An electron in a layer with a magnetic field and a Neumann wall: Temple and Lehmann bounds

In effective atomic units, H = −½ d²/dz² + 8(z − 0.25)² acts in the 1D continuum region 0 < z < 1, with ∂ψ/∂z = 0 at z = 0 and ψ = 0 at z = 1. A magnetic field B = 4 lies in the plane of the walls, and the momentum along them centres its parabola at z = 0.25. Enclose E, the lowest level.

Bounds, including intermediate ones, are rounded outwards (lower ones down, upper ones up). Gaps and percentages come from the printed numbers.

If E < ρ ≤ E₂, the second level, then (H − E)(H − ρ) ≥ 0. That gives Temple's E ≥ ⟨H⟩ − variance/(ρ − ⟨H⟩) whenever ⟨H⟩ < ρ. Since 0.5 − 4z + 8z² ≥ 0, and the second level without it is at least 11.1, E₂ ≥ 11.10. Rounding down, take ρ = 11.

Put z = x and write ψ = f(x). On 0 < x < 1,
  Hf = [−f″ + (1 − 8x + 16x²)f]/2.
The measure is dx, and f needs f′(0) = 0 and f(1) = 0. The first three basis functions are
  f₁ = 1 − x²,  Hf₁ = 3/2 − 4x + (15/2)x² + 4x³ − 8x⁴
  f₂ = x² − x³,  Hf₂ = −1 + 3x + ½x² − (9/2)x³ + 12x⁴ − 8x⁵
  f₃ = x³ − x⁴,  Hf₃ = −3x + 6x² + ½x³ − (9/2)x⁴ + 12x⁵ − 8x⁶
i, j | ⟨fᵢ, fⱼ⟩ | ⟨fᵢ, Hfⱼ⟩ | ⟨Hfᵢ, Hfⱼ⟩
1, 1 | 8/15 | 92/105 | 647/315
1, 2 | 1/20 | 107/840 | 5339/5040
2, 2 | 1/105 | 5/63 | 859/660
1, 3 | 11/420 | 29/360 | 18629/18480
2, 3 | 1/168 | 299/5040 | 140813/110880
3, 3 | 1/252 | 461/9240 | 69637/48048

Alone, f₁ has ⟨H⟩ = 23/14 ≈ 1.6429 and variance 1.152. Subtracting 1.152/9.357 ≈ 0.1231 gives E ≥ 1.519.
The 2×2 secular equation 5460ε² − 80300ε + 112853 = 0 has roots 1.5739 and 13.134 (rounded up), so E ≤ 1.5739. Lehmann's vector, which maximizes the Temple bound, is near
  f = 3f₁ − 2f₂ = 3 − 5x² + 2x³,
  Hf = 13/2 − 18x + (43/2)x² + 21x³ − 48x⁴ + 16x⁵,
with ⟨H⟩ = 841/534 ≈ 1.57491 and variance 0.11043. Subtracting 0.11043/9.4251 ≈ 0.01172 gives E ≥ 1.5631.
The 3×3 secular equation ε³ − 50.3271ε² + 524.114ε − 703.707 ≈ 0 has roots 1.5728, 12.261 and 36.494 (rounded up), so E ≤ 1.5728. Lehmann's vector is near
  f = 2f₁ − f₃ = 2 − 2x² − x³ + x⁴,
  Hf = 3 − 5x + 9x² + (15/2)x³ − (23/2)x⁴ − 12x⁵ + 8x⁶,
with ⟨H⟩ = 89603/56342 ≈ 1.5903 and variance 0.2422. Subtracting 0.2422/9.410 ≈ 0.0257 gives E ≥ 1.5646.

More polynomials close the gap, which is given relative to Δ = E₂ − E ≈ 10.6:
functions | Ritz upper | Temple with Ritz's vector | Lehmann lower | gap/Δ | seconds
1 | 1.65 | 1.51 | 1.51 | 0.013 | 0.002
2 | 1.574 | 1.562 | 1.563 | 0.0010 | 0.003
3 | 1.5728 | 1.5580 | 1.5647 | 7.6e-4 | 0.004
4 | 1.571518 | 1.571473 | 1.571479 | 3.7e-6 | 0.005
6 | 1.57151401 | 1.57151313 | 1.57151364 | 3.5e-8 | 0.007

The lower bound that each floor gives, with three functions (the last is min Hψ/ψ for a polynomial with one node):
floor | ρ | Lehmann
potential's minimum | 11.1 | 1.56499
local energy | 12.1 | 1.56840
At ρ = 11, raising the lower bound from 1.5647 to 1.57151364 closes 84% of the 3-function gap.

The lowest level of H + gz is concave in g, with slope ⟨z⟩. Local-energy bounds put it above 1.599780 at g = 0.1, above 1.543175 at g = −0.1 and below 1.571514 at g = 0. The two chords give 0.28266 ≤ ⟨z⟩ ≤ 0.28339.